Certifying the spin gap of an 11-site piece of the triangular lattice in the Hubbard model

The sites, with one orbital each, lie on a triangular grid:

 1   2   3   4   5
       6   7       8
         9      10  11

The 15 nearest-neighbour bonds are 1–2–3–4–5, 6–7, 10–11, 2–6, 3–6, 3–7, 4–7, 5–8, 6–9, 7–9, 8–10 and 8–11. The Hamiltonian is H = −t Σ hᵢⱼ + U Σ nᵢ↑nᵢ↓, where hᵢⱼ = Σσ (c†ᵢσ cⱼσ + h.c.) hops along a bond. Here t = −1 and U = 8, so energies are in units of |t|.

For 11 electrons in this finite lattice model, E(S) is the lowest energy with total spin S. Which spin lies lowest, and by how much?

Bounds are rounded outwards (lower ones down, upper ones up). Gaps and ratios come from the rounded numbers.

The one-electron levels are −1.9342, −1.7771, −1.5308, −1.2285, −1, −0.3163, 0.1167, 0.9403, 1.2264, 2.2031 and 3.3004, so 11 free electrons leave an open shell, with one in the orbital at −0.3163. Site by site, the frontier orbital is (0.62, −0.20, −0.17, 0.30, −0.26, −0.39, 0.34, −0.22, 0.15, 0.16, 0.16) at −0.3163. The odd ring on sites 2, 3 and 6 puts the graph outside Lieb's theorem. The table has the first four of the six possible spins.

S | multiplets | free electrons | E(S) ≤ (Lanczos vector)
1/2 | 104,544 | −15.26 | −3.857
3/2 | 81,675 | −14.14 | −3.659
5/2 | 24,200 | −11.97 | −3.173
7/2 | 2,904 | −9.21 | −2.353

The trial states suggest Δ = E(3/2) − E(1/2) ≈ 0.198, but a positive lower bound on Δ needs a lower bound on E(3/2) above −3.857. We minimize ⟨H⟩ over moments for which ⟨A†B⟩ is a positive semidefinite matrix, and verify the dual solution in interval arithmetic. The sector enters as ⟨A†Z⟩ = 0 for Z = Σnᵢ − 11 and the total Sᶻ − S and S⁺, which annihilate a multiplet's top state. Moments are averaged over the symmetry (10↔11). Rung 0 draws A and B from 1, cᵢσ, nᵢ, nᵢ↑nᵢ↓, cᵢ↑cᵢ↓ and the spins Sᵢ, and each later rung adds a family, all together with adjoints, spin-rotated images and i ↔ j.

rung | added | moments | seconds | E(1/2) ≥ | E(3/2) ≥ | Δ ≥ | Δ ≤
0 | – | 625 and 625 | 0.4 | −14.786 | −13.896 | −10.039 | 11.127
1 | nᵢ↓cᵢ↑ on the 11 sites | 899 and 899 | 0.7 | −5.770 | −5.245 | −1.388 | 2.111
2 | Sᶻᵢcⱼ↑ + S⁻ᵢcⱼ↓ on the 15 bonds | 2436 and 2436 | 11 | −4.449 | −4.172 | −0.315 | 0.790
3 | c†ᵢσ cⱼσ′ and cᵢσ cⱼσ′ on the 15 bonds | 4434 and 4434 | 55 | −4.417 | −4.128 | −0.271 | 0.758

No rung proves Δ > 0: the last leaves 0.469 between the bounds on E(3/2), which is 2.4 times the expected gap. The differences of each rung's two lower bounds, 0.525, 0.277 and 0.289 from rung 1 on, are only estimates. At rung 1, a rotation-invariant mixture with only ⟨S²⟩ ≥ 15/4 has 478 moments and gives E(3/2) ≥ −5.917, a loss of 0.672. Keeping Sᶻ = 3/2 but dropping the condition on S⁺ gives −5.245, with no loss at these digits.

Some uncertified moments at rung 3, beside the symmetry-averaged trial states', are:

moment | S = 1/2, optimum | S = 1/2, trial | S = 3/2, optimum | S = 3/2, trial
⟨Sᶻ₁⟩ | 0.172 | 0.323 | 0.331 | 0.340
⟨Sᶻ₂⟩ | −0.040 | −0.135 | −0.044 | −0.168
⟨Sᶻ₃⟩ | 0.077 | 0.142 | 0.173 | 0.274
⟨Sᶻ₄⟩ | 0.007 | −0.073 | 0.019 | −0.189
⟨Sᶻ₅⟩ | 0.045 | 0.037 | 0.189 | 0.339
⟨Sᶻ₆⟩ | 0.063 | 0.172 | 0.124 | 0.184
⟨Sᶻ₇⟩ | 0.052 | 0.157 | 0.100 | 0.224
⟨Sᶻ₈⟩ | 0.012 | −0.040 | −0.040 | −0.214
⟨h₁₂⟩ | −0.706 | −0.642 | −0.584 | −0.650
⟨h₂₃⟩ | −0.553 | −0.537 | −0.583 | −0.553
⟨h₂₆⟩ | −0.553 | −0.543 | −0.581 | −0.519
⟨h₃₄⟩ | −0.569 | −0.671 | −0.560 | −0.589
⟨h₃₆⟩ | −0.422 | −0.255 | −0.368 | −0.250
⟨h₃₇⟩ | −0.432 | −0.178 | −0.385 | −0.212
⟨h₄₅⟩ | −0.666 | −0.435 | −0.633 | −0.568
⟨h₄₇⟩ | −0.567 | −0.577 | −0.572 | −0.561
electrons per orbital at −1.5308 | 1.531 | 1.450 | 1.468 | 1.460
electrons per orbital at −1.2285 | 1.397 | 1.332 | 1.401 | 1.436
electrons per orbital at −1.0000 | 1.348 | 1.458 | 1.158 | 1.000
electrons per orbital at −0.3163 | 1.000 | 0.965 | 1.008 | 1.052
electrons per orbital at 0.1167 | 0.791 | 0.798 | 0.895 | 0.975

For other values of U the first rungs give these lower bounds on Δ.

U | E(1/2) ≤ | E(3/2) ≤ | difference | rung 1 | rung 2
−8 | −46.391 | −40.749 | 5.642 | 3.729 | 4.277
−2 | −21.544 | −19.737 | 1.807 | 1.368 | 1.491
1 | −12.644 | −11.780 | 0.864 | 0.719 | 0.799
2 | −10.409 | −9.741 | 0.668 | 0.150 | 0.456
4 | −7.071 | −6.660 | 0.411 | −0.854 | −0.078
16 | −2.002 | −1.867 | 0.135 | −0.972 | −0.143